A spin glass with local fields on the trellis lattice, repeating every 18 sites

The infinite trellis lattice has sites (0,0), (0,1), repeated with periods (2,0) and (1,2), with metric R² = x² + 3y². Spins σ = ±1 have H = −Σ J σσ′ − Σ η σ, with bonds on the pairs at R² = 3 and those at 4. The couplings have periods (6,0) and (3,6). A cell's sites are a (0,0), b (2,0), c (4,0), d (0,1), e (2,1), f (4,1), g (1,2), h (3,2), i (5,2), j (1,3), k (3,3), l (5,3), m (2,4), n (4,4), o (6,4), p (2,5), q (4,5), r (6,5). Two letters name a bond, which may cross into the next cell. Unless listed, J = 1 and η = 0.

Sample 1: J = −1 on ap, be, km, ln, mn, qr; η = −1 on k, p; η = 1 on f; η = −2 on e, h; η = 2 on a, l.
Sample 2: J = −1 on ab, aq, be, br, df, fh, fi, hi, jl, nq; η = −1 on m; η = 1 on c, e, h, j; η = −2 on a; η = 2 on o.
Sample 3: J = −1 on bc, jm, kl, mo; η = 1 on b; η = −2 on d, g, q; η = 2 on o.
Sample 4: J = −1 on ef, il, kl, mp, nq, pq; η = 1 on b, h; η = −2 on d; η = 2 on i, j, k.

Bound each sample's ground-state energy per cell, E₀, over all configurations of the infinite lattice.

Per cell, E = −S + 2W, where S is the sum of the strengths |J| and |η|, and W is that sum over the broken (positive) terms. A loop with a negative product of J, or a path [a…b] with a negative product of J and its two end fields, must break one of these terms. If such loops and paths are weighted so that those through each term add to at most its strength, their total weight is at most W. Those tried here repeat no letter, paths have at most 6 terms, and loops must close in the infinite lattice.

Sample 1 has S = 56. Its shortest candidates have 3 terms ([ef], [fh], [kl], acp, apq, bqr, jkm, kln, lno), and the best weights give W ≥ 6. Breaking ap, bq, jk, kl, ln, f in every cell (a single letter is a field) would pay for these, but gives abed no break. Allowing up to 4, 5 terms (34, 102 candidates) gives 21/2, 11.
The certificate puts weight 1 on apq, bqr, lno, [fh], [kl], bcfe, [ade], [acp], [hil], ghkmj, jknmo. So E₀ ≥ −56 + 2·11 = −34.
Setting σ = −1 on the whole cell breaks ap, be, km, ln, mn, qr, a, f, l, so W = 11 and E₀ = −34. The shortest loops and paths proved 55% of W. A ground state can break terms with spare strength only at zero density, and here these are ab, cr, df, dg, di, eg, eh, fi, gi, jl, mp, nq, or, pr, e.

Sample 2 has S = 54. Its shortest candidates have 3 terms ([ac], [jm], [mo], apq, bcr, bqr, efh, fhi, jlo), and the best weights give W ≥ 6. Breaking ac, ap, br, fh, jl, m in every cell would pay for these, but gives bcfe no break. Allowing up to 4, 5 terms (36, 92 candidates) gives 37/4, 10.
The certificate puts weight 1 on bcr, efh, jlo, [mo], acpq, hilk, norq, [adgh], [apmj], [cfde]. So E₀ ≥ −54 + 2·10 = −34.
Setting σ = −1 only on b, f, q breaks bc, cf, ef, hi, jl, pq, qr, a, m, so W = 10 and E₀ = −34. The shortest loops and paths proved 60% of W. Strength is spare on ab, be, bq, di, eg, fi, gi, gj, jk, km, kn, ln, mn, pr, o.

Sample 3 has S = 54. Its shortest candidates have 3 terms ([bq], bcr, jkm, kln), and the best weights give W ≥ 4. Breaking bc, bq, jk, kl in every cell would pay for these, but gives morp no break. Allowing up to 4 terms (21 candidates) gives 7.
The certificate puts weight 1 on bcr, jkm, kln, [bq], morp, [gjo], [onq]. So E₀ ≥ −54 + 2·7 = −40.
Setting σ = −1 on the whole cell breaks bc, jm, kl, mo, b, o, so W = 7 and E₀ = −40. The shortest loops and paths proved 57% of W.

Sample 4 has S = 55. Its shortest candidates have 3 terms ([di], apq, efh, kln), and the best weights give W ≥ 4. Breaking ap, di, ef, kl in every cell would pay for these, but gives acpq no break. Allowing up to 4, 5 terms (26, 76 candidates) gives 7, 8.
The certificate puts weight 1 on apq, efh, [di], gilj, klnm, morp, [dfi], [bqnk]. So E₀ ≥ −55 + 2·8 = −39.
Setting σ = +1 on the whole cell breaks ef, il, kl, mp, nq, pq, d, so W = 8 and E₀ = −39. The shortest loops and paths proved 50% of W. Strength is spare on ab, ac, ad, bc, be, br, cf, cp, cr, de, dg, eg, gh, hi, hk, jk, jm, jo, lo, no, qr, h, j, k.

All this took 0.2 s, with the cell's loops and paths already listed.